Bottom of the lowest band, from local energies, in a face-centred cubic lattice with space group Fd3̄

A particle in the infinite continuum has H = −∇² + V, where

V = C₁ + 0.1 C₂
C₁ = sin(x + y) sin z + cos(x − y) cos z
C₂ = cos(5x + y + 3z) − cos(5x + y − 3z) + cos(5x − y + 3z) + cos(5x − y − 3z) + cyclic

Lengths are in units of a/2π and energies of (2πħ/a)²/2m, for a cube of side a. Reciprocal vectors G = (h, j, l) have integer entries that are all even or all odd, and |G|² = h² + j² + l². Bound the least energy E₀, which is measured from V's mean. “+ cyclic” adds the two images, under x → y → z → x, of all the terms before it in its sum.

Bounds are rounded outwards (lower ones down, upper ones up). Percentages come from the printed numbers.

Term by term V ≥ −(1×2 + 0.1×12) = −3.2, and subdividing the cell proves V ≥ v = −2.27. To improve on E₀ ≥ −2.27, write H = (∇ + ∇S)†·(∇ + ∇S) + ε, with S real and periodic. Here ε = V + ∇²S − |∇S|² is the local energy of exp(−S). The first term is nonnegative and annihilates exp(−S), so min ε ≤ E₀ ≤ max ε (Barta).

Build S from C₁ and C₂. Each symmetrized wave C below has −∇²C = tC, so its coefficient in ∇Cᵢ·∇Cⱼ is that in CᵢCⱼ times (tᵢ + tⱼ − t)/2.

wave | t | size at most
C₁ | 3 | 2
C₂ | 35 | 12
C₃ = cos(2x + 2y) − cos(2x − 2y) + cyclic | 8 | 6
C₄ = cos 2x cos 2y cos 2z | 12 | 1
C₅ = cos 4x sin 2y sin 2z + cyclic | 24 | 3
C₆ = cos(4x + 4y) + cos(4x − 4y) + cyclic | 32 | 6
C₇ = sin 4x sin 4y cos 2z + cyclic | 36 | 3
C₈ = cos(6x + 2z) − cos(6x − 2z) + cyclic | 40 | 6
C₉ = cos 6x cos 2y cos 2z + cyclic | 44 | 3
C₁₀ = sin 6x cos 4y sin 2z + cyclic | 56 | 3
C₁₁ = sin 6x sin 2y cos 4z + cyclic | 56 | 3
C₁₂ = sin 8x sin 4y cos 2z + cyclic | 84 | 3
C₁₃ = cos 8x cos 4y cos 4z + cyclic | 96 | 3
C₁₄ = cos(10x + 2y) − cos(10x − 2y) + cyclic | 104 | 6
C₁₅ = cos 8x sin 6y sin 2z + cyclic | 104 | 3
C₁₆ = sin 8x cos 6y sin 4z + cyclic | 116 | 3
C₁₇ = cos(10x + 6z) − cos(10x − 6z) + cyclic | 136 | 6
C₁₈ = cos 10x cos 2y cos 6z + cyclic | 140 | 3

C₁² = 1/2 − (1/4) C₃ + (1/2) C₄, so |∇C₁|² = 3/2 + (1/4) C₃ − (3/2) C₄
C₁C₂ = −C₅ + (1/2) C₆ − C₇ + (1/2) C₈ + C₉ + C₁₁, so ∇C₁·∇C₂ = −7 C₅ + (3/2) C₆ − C₇ − (1/2) C₈ − 3 C₉ − 9 C₁₁
C₂² = 6 − 4 C₅ + 4 C₇ + C₈ + 4 C₉ + 4 C₁₀ − 4 C₁₂ + 4 C₁₃ − C₁₄ − 4 C₁₅ − 4 C₁₆ + C₁₇ + 2 C₁₈, so |∇C₂|² = 210 − 92 C₅ + 68 C₇ + 15 C₈ + 52 C₉ + 28 C₁₀ + 28 C₁₂ − 52 C₁₃ + 17 C₁₄ + 68 C₁₅ + 92 C₁₆ − 33 C₁₇ − 70 C₁₈

For S = s₁C₁ + s₂C₂, ε has mean −1.5 s₁² − 210 s₂², and its terms include C₁ times 1 − 3 s₁ and C₂ times 0.1 − 35 s₂.

The coefficients 1/3 and 1/350 would make ∇²S cancel V. Tuned for a term-by-term estimate, S = 0.33 C₁ + 0.003 C₂ gives
ε = −0.16524 + 0.01 C₁ − 0.005 C₂ − 0.027225 C₃ + 0.16335 C₄ + 0.014688 C₅ − 0.00297 C₆ + 0.001368 C₇ + 0.000855 C₈ + 0.005472 C₉ − 0.000252 C₁₀ + 0.01782 C₁₁ − 0.000252 C₁₂ + 0.000468 C₁₃ − 0.000153 C₁₄ − 0.000612 C₁₅ − 0.000828 C₁₆ + 0.000297 C₁₇ + 0.00063 C₁₈.
The waves add up to at most 0.5596 in size, so E₀ ≥ −0.725.

Tuned for the true minimum, S = 0.28 C₁ + 0.003 C₂ gives
ε = −0.11949 + 0.16 C₁ − 0.005 C₂ − 0.0196 C₃ + 0.1176 C₄ + 0.012588 C₅ − 0.00252 C₆ + 0.001068 C₇ + 0.000705 C₈ + 0.004572 C₉ − 0.000252 C₁₀ + 0.01512 C₁₁ − 0.000252 C₁₂ + 0.000468 C₁₃ − 0.000153 C₁₄ − 0.000612 C₁₅ − 0.000828 C₁₆ + 0.000297 C₁₇ + 0.00063 C₁₈.
At (0, 0, π/2), ε ≈ −0.266, and subdivision proves −0.284 ≤ ε ≤ 0.20 everywhere.

Since min ε is concave in S, it can be maximized numerically, and then proved by subdivision. The listed waves join S in order of their terms' sizes in the last ε above. The shortfall is measured from the upper end of −0.16253 ≤ E₀ ≤ −0.16252, which Ritz's method and a Schur complement give in 445 fully symmetric functions (the ground state is positive, so it has that symmetry).

waves in S | rounded coefficients of C₁, C₂ | E₀ ≥ | relative shortfall | time
C₁ and C₂ | 0.28, 0.003 | −0.278 | 71% | 0.7 s
+ C₃, C₄ | 0.32, 0.003 | −0.199 | 22% | 0.7 s
+ C₅, C₆, C₁₁ | 0.32, 0.003 | −0.178 | 9.5% | 0.8 s
+ C₇, C₈, C₉, C₁₆, C₁₈ | 0.32, 0.003 | −0.174 | 7.1% | 1.4 s
+ C₁₀, C₁₂, C₁₃, C₁₄, C₁₅, C₁₇ | 0.32, 0.003 | −0.1723 | 6.0% | 1.4 s

Add one wave to C₁ and C₂ and optimize again, for six of the 16 others. C₄ with a rounded coefficient of 0.0077 gives E₀ ≥ −0.223 (removing 48% of the shortfall), C₆ with −0.00037 gives −0.255 (20%) and C₉ with 0.00048 gives −0.266 (10%). C₃, C₅ and C₁₁ each remove little or nothing.

Second-order perturbation theory gives −1²×(1/2)/3 − 0.1²×6/35 ≈ −0.1684, which is provably too low, by about 3.6% of |E₀|.